Temple's bound for Be₂H₄¹¹⁺ as a piece of the face-centred cubic lattice

Nuclei 1–6, of charges 1, 4, 4, 1, 1, 1, are fixed at (0,0,1), (0,1,0), (0,1,2), (1,1,1), (2,0,1) and (2,2,1), in units of 1.2/√2. An electron in ℝ³, at distances r₁, …, r₆ from them, has H = −½Δ − 1/r₁ − 4/r₂ − 4/r₃ − 1/r₄ − 1/r₅ − 1/r₆ in atomic units. We enclose its ground energy E from a trial function's mean ⟨H⟩ and variance σ².

Bounds are rounded outwards (lower ones down, upper ones up), and gaps come from the printed numbers. Each basis's ⟨H⟩ and Eckart's numerator are rounded up, and ρ and Eckart's denominator down.

The point group Cs makes the sites within {2,3} equivalent. The distances, which the sums use unrounded, are
site | to 1 | to 2 | to 3 | to 4 | to 5 | to 6 | others' charge/distance, summed | ⟨H⟩ in its 1s orbital
1 | 0 | 1.2 | 1.2 | 1.2 | 1.70 | 2.4 | 8.51 | −7.44
2 | 1.2 | 0 | 1.70 | 1.2 | 2.08 | 2.08 | 4.99 | −13.0
4 | 1.2 | 1.2 | 1.2 | 0 | 1.2 | 1.2 | 9.17 | −7.84
5 | 1.70 | 2.08 | 2.08 | 1.2 | 0 | 1.70 | 5.86 | −5.90
6 | 2.4 | 2.08 | 2.08 | 1.2 | 1.70 | 0 | 5.69 | −5.77

The ground state has no node, so the group leaves it unchanged, and all trial functions below are invariant too. If ρ is at most the next level of that symmetry, then ⟨(H−E)(H−ρ)⟩ ≥ 0, so E ≥ ⟨H⟩ − σ²/(ρ − ⟨H⟩) once ⟨H⟩ < ρ. Birman–Schwinger with N Sturmian shells on each of the 6 sites and a bounded tail certifies these floors under the first three such levels:
N | lowest | second | third | time
2 | −22.3 | −11.9 | −11.2 | 40 ms
4 | −15.9 | −9.47 | −7.98 | 60 ms
6 | −14.2 | −9.02 | −7.73 | 0.1 s
8 | −13.7 | −8.85 | −7.70 | 0.7 s
10 | −13.42 | −8.784 | −7.681 | 2.9 s
So take ρ = −8.79.

As a first trial function u, add up
3e^(−1.5rᵢ²) + 10e^(−12rᵢ²) for i = 2,3.
With T = −½Δ and V = T − H, normalized u has ⟨T⟩ = 5.89, ⟨V⟩ = 18.49, ‖Tu‖² = 125.7, 2⟨Tu,Vu⟩ = 397.1 and ⟨V²⟩ = 499.7. So ⟨H⟩ is in [−12.60, −12.59] and σ² = ‖Hu‖² − ⟨H⟩² ≈ 125.7 − 397.1 + 499.7 − 158.7, from unrounded integrals, is at most 69.6, which gives E ≥ −12.60 − 69.6/3.8 ≥ −31.0.

Now give each site Gaussians with exponents 0.3×2.5ʲ, j = 0–31 for s, 1–10 for p, 1–6 for d and 2–4 for f, and keep their combinations of that symmetry; the interval integrals take 24 s. Temple uses the Ritz vector, and Lehmann's bound is Temple's maximized over the basis, which grows in j or in angular momentum, whichever gives the smaller σ². The split is the percentage of σ² within 0.03 of a site, from 0.03 to 0.3, and beyond 0.3 (uncertified).
basis | size | ⟨H⟩ | σ² ≤ | split | Temple | Lehmann | its gap/(−E)
s, j≤3 | 20 | −12.26 | 55.0 | 35/55/10 | −28.2 | −17.9 | 43%
s, j≤6 | 35 | −13.09 | 48.3 | 84/15/1 | −24.4 | −16.9 | 29%
s, j≤10 | 55 | −13.11 | 10.5 | 93/2/5 | −15.6 | −14.9 | 14%
s, j≤15 | 80 | −13.118 | 1.67 | 63/6/31 | −13.51 | −13.47 | 2.7%
s, j≤20 | 105 | −13.118 | 0.743 | 17/14/69 | −13.29 | −13.24 | 0.93%
sp, j≤20 | 215 | −13.1811 | 0.155 | 66/2/32 | −13.217 | −13.215 | 0.26%
sp, j≤25 | 240 | −13.1811 | 0.0630 | 18/4/78 | −13.196 | −13.193 | 0.090%
spd, j≤25 | 342 | −13.18440 | 0.0144 | 72/3/25 | −13.1877 | −13.1876 | 0.024%
spd, j≤31 | 372 | −13.184407 | 0.00474 | 16/8/76 | −13.18549 | −13.18534 | 0.0071%
spdf, j≤31 | 441 | −13.184532 | 0.00144 | 49/10/41 | −13.18486 | −13.18484 | 0.0023%
In the last row Temple's bound is 0.00144/4.39 ≈ 0.00033 under ⟨H⟩, and beats the Sturmian floor −13.42.

Raising the top exponent from 2861 to 279397 divides σ² by 6.3 and lifts Temple's bound by 2.1, while the unrounded ⟨H⟩ moves by 0.0001. A missing cusp costs variance in proportion to (charge × ψ)² at the site. The best ψ has |ψ| = 0.13 at {1}, |ψ| = 3.0 at {2,3}, |ψ| = 0.15 at {4}, |ψ| = 0.0050 at {5} and |ψ| = 0.0042 at {6}, which, counting every site, predicts shares of <1%, 100%, <1%, <1% and <1%; within 0.03 of the sites, the row s, j≤10 has <1%, 100%, <1%, <1% and <1%. In the row s, j≤3, Lehmann's vector cuts Temple's error, measured from −13.184532, 3.2-fold although only 37% of it is the wanted state; 52% is the last row's second Ritz state, at −8.70.

Leaving out some of the 441 functions moves the two unrounded bounds as follows:
left out | ⟨H⟩ rises by | Lehmann falls by
j>10 | 0.00013 | 0.42
exponents up to 0.75 | 0.00048 | 0.00091
p | 0.017 | 0.016
d | 0.0013 | 0.0033
f | 0.00013 | 0.00050
those on {1} | 0.00036 | 0.0017
those on {2,3} | 2.0 | 1.5
those on {4} | 0.00054 | 0.0015
those on {5} | 3.4×10⁻⁶ | 1.8×10⁻⁵
those on {6} | 2.7×10⁻⁶ | 1.4×10⁻⁵

With ρ = −11.9 from N = 2, Temple's last gap would be 0.0011 in place of 0.00033. Ignoring symmetry, ρ couldn't exceed the first excited level, about −12.932 (uncertified), which would widen the gap at least 17-fold. Lehmann's method with two levels under ρ = −7.69 gives E ≥ −13.18478. Its floor for the second level of this symmetry, with the second Ritz value, puts that level in [−8.7023, −8.7012], which is [4.4822, 4.4836] above E. By Eckart's inequality, at most (⟨H⟩ − E)/(ρ − E) ≤ 0.00025/4.39 ≤ 5.7×10⁻⁵ of the last Ritz vector's squared norm lies outside the true state. Altogether −13.18478 ≤ E ≤ −13.184532.